Casimir bounds for spins 1 on a triangulated polyhedron with 11 vertices

All 11 sites have spin s = 1. H = Σ J Sᵢ·Sⱼ over 27 bonds:
J = 3 on 1–2, 1–6, 1–7, 3–4, 3–10, 4–5, 5–8, 8–11, 10–11
J = 2 on the path 5–6–…–10, 2–3, 2–4, 2–6, 2–7, 2–10, 3–9, 4–6, 4–9, 5–9, 6–8, 7–10, 7–11, 9–11
Bound E₀, the lowest of its 177,147 energies, by splitting H into solvable pieces.

Bounds are rounded outwards (lower ones down, upper ones up). Gaps, the slack and its shares come from the printed numbers.

If H is a sum of pieces, E₀ is at least the sum of their lowest eigenvalues. S(A) sums the spins on the sites A, so S(A)² = Σ s(s+1) + 2Σ Sᵢ·Sⱼ. Two such spins of sizes a and b, coupled to c (written a ⊗ b → c), have S(A)·S(B) = [c(c+1) − a(a+1) − b(b+1)]/2. Images are under the 6 symmetries generated by (4 10)(5 11)(6 7) and (2 6)(3 5)(8 10).

Minimizing each bond, E₀ ≥ −9×3×1×(1 + 1) − 18×2×1×(1 + 1) = −126. That would need S₂·S(1,3,4,6,7,10) = −6×2 = −12, below its minimum −7.

A star is a site with some of its neighbours. A linear program shares the couplings among stars:
  0.5 S₉·S(3,4,5,8,10,11) ≥ −0.5×1×(6 + 1) = −3.5
  0.5 S₂·S(1,4,6,7,10) ≥ −0.5×1×(5 + 1) = −3; likewise S₆·S(1,2,4,7,8) and S₇·S(1,2,6,8,10)
  1.5 S₄·S(2,3,5,6,9) ≥ −1.5×1×(5 + 1) = −9; likewise S₈·S(5,6,7,9,11) and S₁₀·S(2,3,7,9,11)
  0.5 S₂·S(1,3,6,7) ≥ −0.5×1×(4 + 1) = −2.5; likewise S₆·S(1,2,5,7) and S₇·S(1,2,6,11)
  1.5 S₃·S(2,4,9,10) ≥ −1.5×1×(4 + 1) = −7.5; likewise S₅·S(4,6,8,9) and S₁₁·S(7,8,9,10)
  2 S₁·S(2,6,7) ≥ −2×1×(3 + 1) = −8
Pairs in several pieces get their full J: 2 + 2×0.5 = 3 on 1–2; 1.5 + 0.5 = 2 on 2–3, 2–4, 3–9, 4–9; 4×0.5 = 2 on 2–6; 2×1.5 = 3 on 3–4 (and pairs equivalent by symmetry). So E₀ ≥ −3.5 − 3×3 − 3×9 − 3×2.5 − 3×7.5 − 8 = −77.5. No weights do better: ⟨Sᵢ·Sⱼ⟩ = −4/3 on 1–2, 2–6; −1 on 2–3, 2–4; −17/12 on 3–4; −7/6 on 3–9, 4–9 (and images) obeys all such inequalities at this energy. But it makes S(1,2,6,7)² = 8 + 2×(−6×4/3) = −8, below its minimum 0.

Adding triangles and tetrahedra:
  S₄·S(2,3,5,6) ≥ −1×(4 + 1) = −5; likewise S₈·S(5,6,7,11) and S₁₀·S(2,3,7,11)
  S₁·S(2,6,7) ≥ −1×(3 + 1) = −4
  S(1,2,6,7)² ≥ 0
  0.5 S(2,3,4)² ≥ 0; likewise S(2,3,10)², S(4,5,6)², S(5,6,8)², S(7,8,11)² and S(7,10,11)²
  0.5 S(3,4,9)² ≥ 0; likewise S(3,9,10)², S(4,5,9)², S(5,8,9)², S(8,9,11)² and S(9,10,11)²
Pairs in several pieces get their full J: 2 + 1 = 3 on 1–2; 2×1 = 2 on 2–3, 2–4, 3–9, 4–9; 3×1 = 3 on 3–4 (and pairs equivalent by symmetry). Subtract the squares' s(s+1) terms, 22×2 = 44. So E₀ ≥ −3×5 − 4 − 44 = −63. Bicliques such as S(2,6)·S(1,4,7) gain nothing.

S(A)², S(B)² and S(A)·S(B) commute, so mixed pieces are solvable too, bonded or not:
  (4/3) S₄·S(2,3,5,6,9) + (1/6) S(2,3,5,6,9)² is least at 1 ⊗ 4 → 3: (4/3)×(−5) + (1/6)×20 = −10/3 [3 images]
  S₃·S(2,4,9,10) + (1/6) S(2,4,9,10)² is least at 1 ⊗ 3 → 2: (−4) + (1/6)×12 = −2 [3 images]
  −(1/3) S(3,9)·S(2,6,7) + (1/6) S(3,9)² + (1/12) S(2,6,7)² is least at 2 ⊗ 3 → 5: −(1/3)×6 + (1/6)×6 + (1/12)×12 = 0 [3 images]
  3 S₁·S(2,6,7) + (7/12) S(2,6,7)² is least at 1 ⊗ 2 → 1: 3×(−3) + (7/12)×6 = −11/2
  (2/3) S₃·S(2,4,10) + (1/6) S(2,4,10)² is least at 1 ⊗ 2 → 1: (2/3)×(−3) + (1/6)×6 = −1 [3 images]
  −(1/3) S₃·S₅ ≥ −(1/3)×1×1 = −1/3; likewise S₃·S₁₁ and S₅·S₁₁
  −(2/3) S₄·S₈ ≥ −(2/3)×1×1 = −2/3; likewise S₄·S₁₀ and S₈·S₁₀
Pairs in several pieces get their full J: 1 + 2/3 + 2×1/3 − 1/3 = 2 on 2–3; 4/3 + 2×1/3 = 2 on 2–4, 4–9; 1/3 − 1/3 = 0 on 2–5, 3–5; 7/6 + 1/3 + 3×1/6 = 2 on 2–6; 3×1/3 − 3×1/3 = 0 on 2–9; 4/3 + 1 + 2/3 = 3 on 3–4; 1 + 3×1/3 = 2 on 3–9; 2×1/3 − 2/3 = 0 on 4–8 (and pairs equivalent by symmetry). Subtract the squares' s(s+1) terms, (19/2)×2 = 19. So E₀ ≥ −3×10/3 − 3×2 − 11/2 − 3×1 − 3×1/3 − 3×2/3 − 19 = −93/2.

Any state's mean energy bounds E₀ from above. A collinear state with 2, 3, 5, 6, 7, 11 down frustrates 2–3, 2–6, 2–7, 4–9, 5–6, 6–7, 7–11, 8–9, 9–10 and gives −9×3 − 9×2 + 9×2 = −27. In a coupled state Sᵢ acts as gᵢS(A) (projection theorem), with g = 1 at first. Joining A to B adds the energy K times the product S(A)·S(B), where K = Σ J gᵢgⱼ over the bonds between them:
  Align S(2,7) to 2: g = 1/2, inner bonds 2×1 = 2.
  Align S(3,11) to 2: g = 1/2.
  Align S(4,8) to 2: g = 1/2.
  S(2,7) with S₆, 2 ⊗ 1 → 2: product (6 − 6 − 2)/2 = −1, K = 2×2×(1/2) = 2, energy −2; g scales by (6 − 1)/6 = 5/6 and 1/6.
  S(3,11) with S₉, 2 ⊗ 1 → 2: product (6 − 6 − 2)/2 = −1, K = 2×2×(1/2) = 2, energy −2; g scales by (6 − 1)/6 = 5/6 and 1/6.
  S₁ with S(2,6,7), 1 ⊗ 2 → 1: product (2 − 2 − 6)/2 = −3, K = 2×3×(5/12) + 3×(1/6) = 3, energy −9; g scales by (2 − 3)/2 = −1/2 and 3/2.
  S(1,2,6,7) with S(3,9,11), 1 ⊗ 2 → 3: product (12 − 2 − 6)/2 = 2, K = 2×2×(5/12)×(5/8) = 25/24, energy 25/12; g scales by (2 + 2)/12 = 1/3 and 2/3.
  S(1,2,3,6,7,9,11) with S₁₀, 3 ⊗ 1 → 2: product (6 − 12 − 2)/2 = −4, K = 2×2×(5/24) + 2×3×(5/18) + 2×(1/9) = 49/18, energy −98/9; g scales by (12 − 4)/6 = 4/3 and −1/3.
  S(1,2,3,6,7,9,10,11) with S₅, 2 ⊗ 1 → 3: product (12 − 6 − 2)/2 = 2, K = 2×(1/9) + 2×(4/27) = 14/27, energy 28/27; g scales by (6 + 2)/12 = 2/3 and 1/3.
  S(1,2,3,5,6,7,9,10,11) with S(4,8), 3 ⊗ 2 → 1: product (2 − 12 − 6)/2 = −8, K = 2×2×(5/27)×(1/2) + 2×3×(20/81)×(1/2) + 2×3×(1/3)×(1/2) + 2×2×(2/27)×(1/2) + 2×2×(8/81)×(1/2) = 199/81, energy −1592/81.
So E₀ ≤ 2 − 2×2 − 9 + 25/12 − 98/9 + 28/27 − 1592/81 < −38.422, with S = 1.

method | certified E₀ | relative gap to −41.454
27 bonds | ≥ −126.000 | 204%
+ 343 stars | ≥ −77.500 | 87%
+ 20 triangles and tetrahedra | ≥ −63.000 | 52%
+ 42 bicliques | ≥ −63.000 | 52%
19 pieces as above | ≥ −46.500 | 12%
best mixed pieces found on pairs, ≤ 6 connected sites, stars or bicliques (0.2 s) | ≥ −45.939 | 11%
SDP, ⟨O†O⟩ ≥ 0 for O linear in the spins (16 moments, <0.1 s) | ≥ −59.201 | 43%
SDP, O quadratic (329 moments, 0.3 s) | ≥ −42.942 | 3.6%
collinear | ≤ −27.000 | 35%
coupled | ≤ −38.422 | 7.3%
matrix-product state (51 multiplets kept, S = 0, 1 s) | ≤ −41.454 | 0

Uncertified ⟨Sᵢ·Sⱼ⟩, averaged over images, in the matrix-product state (coupled state in brackets): −0.962 (−1.000) on 1–2, 0.107 (0.421) on 2–3, −0.728 (−0.623) on 2–4, −0.027 (0.000) on 2–6, −1.115 (−1.144) on 3–4, −1.110 (−0.235) on 3–9, 0.364 (−0.412) on 4–9. The last split's slack, −41.454 + 46.5 = 5.046, divides among its pieces by how far their means in that state (from unrounded correlations) exceed their minima:
piece | mean | minimum | share with images
(4/3) S₄·S(2,3,5,6,9) + (1/6) S(2,3,5,6,9)² | −2.87 | −10/3 | 28%
−(1/3) S(3,9)·S(2,6,7) + (1/6) S(3,9)² + (1/12) S(2,6,7)² | 0.42 | 0 | 25%
(2/3) S₃·S(2,4,10) + (1/6) S(2,4,10)² | −0.62 | −1 | 23%
S₃·S(2,4,9,10) + (1/6) S(2,4,9,10)² | −1.82 | −2 | 11%
−(2/3) S₄·S₈ | −0.56 | −2/3 | 6%
3 S₁·S(2,6,7) + (7/12) S(2,6,7)² | −5.25 | −5.5 | 5%
−(1/3) S₃·S₅ | −0.286 | −1/3 | 3%
Rounding makes the shares total 101%.